The one-dimensional soft-Coulomb model of H₄⁺

Three electrons on a continuous line repel by w(r) = 1/√(r² + 1), in atomic units. Fixed nuclei of charges 1, 1, 1 and 1 at x = −3.75, −1.75, −0.25 and 3.75 attract each with v(x) = −1/√((x + 3.75)² + 1) − 1/√((x + 1.75)² + 1) − 1/√((x + 0.25)² + 1) − 1/√((x − 3.75)² + 1). E is the lowest doublet, and E′ the lowest quartet. Nuclear repulsion is not included.

Bounds, including those on v, orbital energies and Onsager's cost, are rounded outwards (lower ones down, upper ones up). Gaps and the percentage recovered come from the printed numbers.

Cutting the line at ±12 with Neumann conditions can only lower E, and v ≥ −0.366 outside. With one, two or three electrons out there, their repulsion dropped and the rest bounded as below, the energy is at least −3.294 − 0.366 = −3.660, −1.954 − 2 × 0.366 = −2.686 or −3 × 0.366 = −1.098. So a lower bound for |x| < 12 holds on the whole line, up to −3.660.

At the nuclei, v(−3.75) = −1 − 1/√5 − 1/√13.25 − 1/√57.25 = −1.854, v(−1.75) = −1/√5 − 1 − 1/√3.25 − 1/√31.25 = −2.181, v(−0.25) = −1/√13.25 − 1/√3.25 − 1 − 1/√17 = −2.072 and v(3.75) = −1/√57.25 − 1/√31.25 − 1/√17 − 1 = −1.554. Inside the cuts, orbitals 1 to 5 have energies of at least −1.954, −1.554, −1.293, −1.108, −0.817. Dropping w gives E ≥ −2 × 1.954 − 1.554 = −5.462.

Onsager: w is positive definite, so the three electrons with countercharges 0.6, 0.8, 0.7 and 0.6 at −3.75, −1.75, −0.25 and 3.75 have energy ≥ 0, self-terms included. In place of their repulsion, v becomes −0.4/√((x + 3.75)² + 1) − 0.2/√((x + 1.75)² + 1) − 0.3/√((x + 0.25)² + 1) − 0.4/√((x − 3.75)² + 1), at a cost of ½(3 + 0.6² + 0.8² + 0.7² + 0.6²)w(0) + 0.56w(1.5) + 0.48w(2) + 0.42w(3.5) + 0.42w(4) + 0.48w(5.5) + 0.36w(7.5) ≤ 3.301. The new levels inside the cuts give E ≥ −2 × 0.544 − 0.414 − 3.301 = −4.803, recovering 50% of w's effect (about 1.31).

A preliminary trial state gives E ≤ −4.14. Bazley's inequality w ≥ P[P(w + c)⁻¹P]⁻¹P − c holds for any projection P and shift c > 0. If P keeps the orbital products with energy under the cutoff −4.14 + 3c, all others stay at or above −4.14, and a finite matrix gives the bound. Projected singly, the pairs in the orbitals (1,1,2), even or odd under exchange, would trade means for harmonic means:
pair | number | ⟨w⟩ | 1/⟨1/(w + 0.02)⟩ − 0.02
(1,1) even | 1 | 0.680 | 0.590
(1,2) odd | 1.5 | 0.527 − 0.122 ≈ 0.405 | 0.355
(1,2) even | 0.5 | 0.527 + 0.122 ≈ 0.649 | 0.547
First order is about −5.462 + 0.680 + 1.5 × 0.405 + 0.5 × 0.649 ≈ −3.850. The cutoff −4.08 keeps 25 doublets and gives −4.160. The best trial state's main configurations in the first eight orbitals have these uncertified weights.
orbitals | energy | in that matrix's lowest state | in the best trial state
(1,1,3) | −2 × 1.954 − 1.293 = −5.201 | 0.5495 | 0.5366
(1,1,2) | −2 × 1.954 − 1.554 = −5.462 | 0.1775 | 0.1669
(1,1,4) | −2 × 1.954 − 1.108 = −5.016 | 0.1516 | 0.1538
(1,2,3) | −1.954 − 1.554 − 1.293 = −4.801 | 0.0624 | 0.0683
(1,3,4) | −1.954 − 1.293 − 1.108 = −4.355 | 0.0182 | 0.0238
(2,2,3) | −2 × 1.554 − 1.293 = −4.401 | 0.0159 | 0.0193
(1,1,5) | −2 × 1.954 − 0.817 = −4.725 | 0.0071 | 0.0069
all others | – | 0.0178 | 0.0244

Rayleigh–Ritz with walls at ±12 gives upper bounds, and gaps are relative to w's effect, 1.31.
c | cutoff | Neumann states | lower | upper | gap | time
0.02 | −4.08 | 25 | −4.160 | −4.140 | 1.5% | 30 ms
0.2 | −3.54 | 64 | −4.1516 | −4.1452 | 0.49% | 40 ms
0.5 | −2.64 | 205 | −4.1490 | −4.1472 | 0.14% | 60 ms
1 | −1.14 | 752 | −4.14807 | −4.14768 | 0.030% | 0.28 s
With fewer states, Neumann cuts at ±5 give −4.273 inside but only −4.564 outside, and walls there give −4.009. Neumann cuts at ±8 give −4.149 inside and −3.894 outside, and walls there give −4.147. Altogether −4.14807 ≤ E ≤ −4.14768.

The same method encloses the other state.
state | bound without w (inside the cuts) | main orbitals and weight | lower | upper | minus E
lowest quartet | −4.801 | (1,2,3), 80% | −3.957442 | −3.957404 | [0.190238, 0.190666]

Moving the four nuclei gives:
spacings | nuclear repulsion | that plus E | E′ − E
1, 0.5, 3 | 2.9641 | [−2.1081, −2.1069] | [0.57064, 0.57218]
1.5, 1, 3.5 | 2.2892 | [−2.28410, −2.28340] | [0.34622, 0.34712]
2, 1.5, 4 | 1.8302197 | [−2.31786, −2.31746] | [0.190238, 0.190666]
2.5, 2, 4.5 | 1.5150 | [−2.29265, −2.29220] | [0.09814, 0.09875]
3.5, 3, 5.5 | 1.1218 | [−2.20207, −2.20188] | [0.02362, 0.02393]
So along this path the total has a local minimum between (1.5, 1, 3.5) and (2.5, 2, 4.5).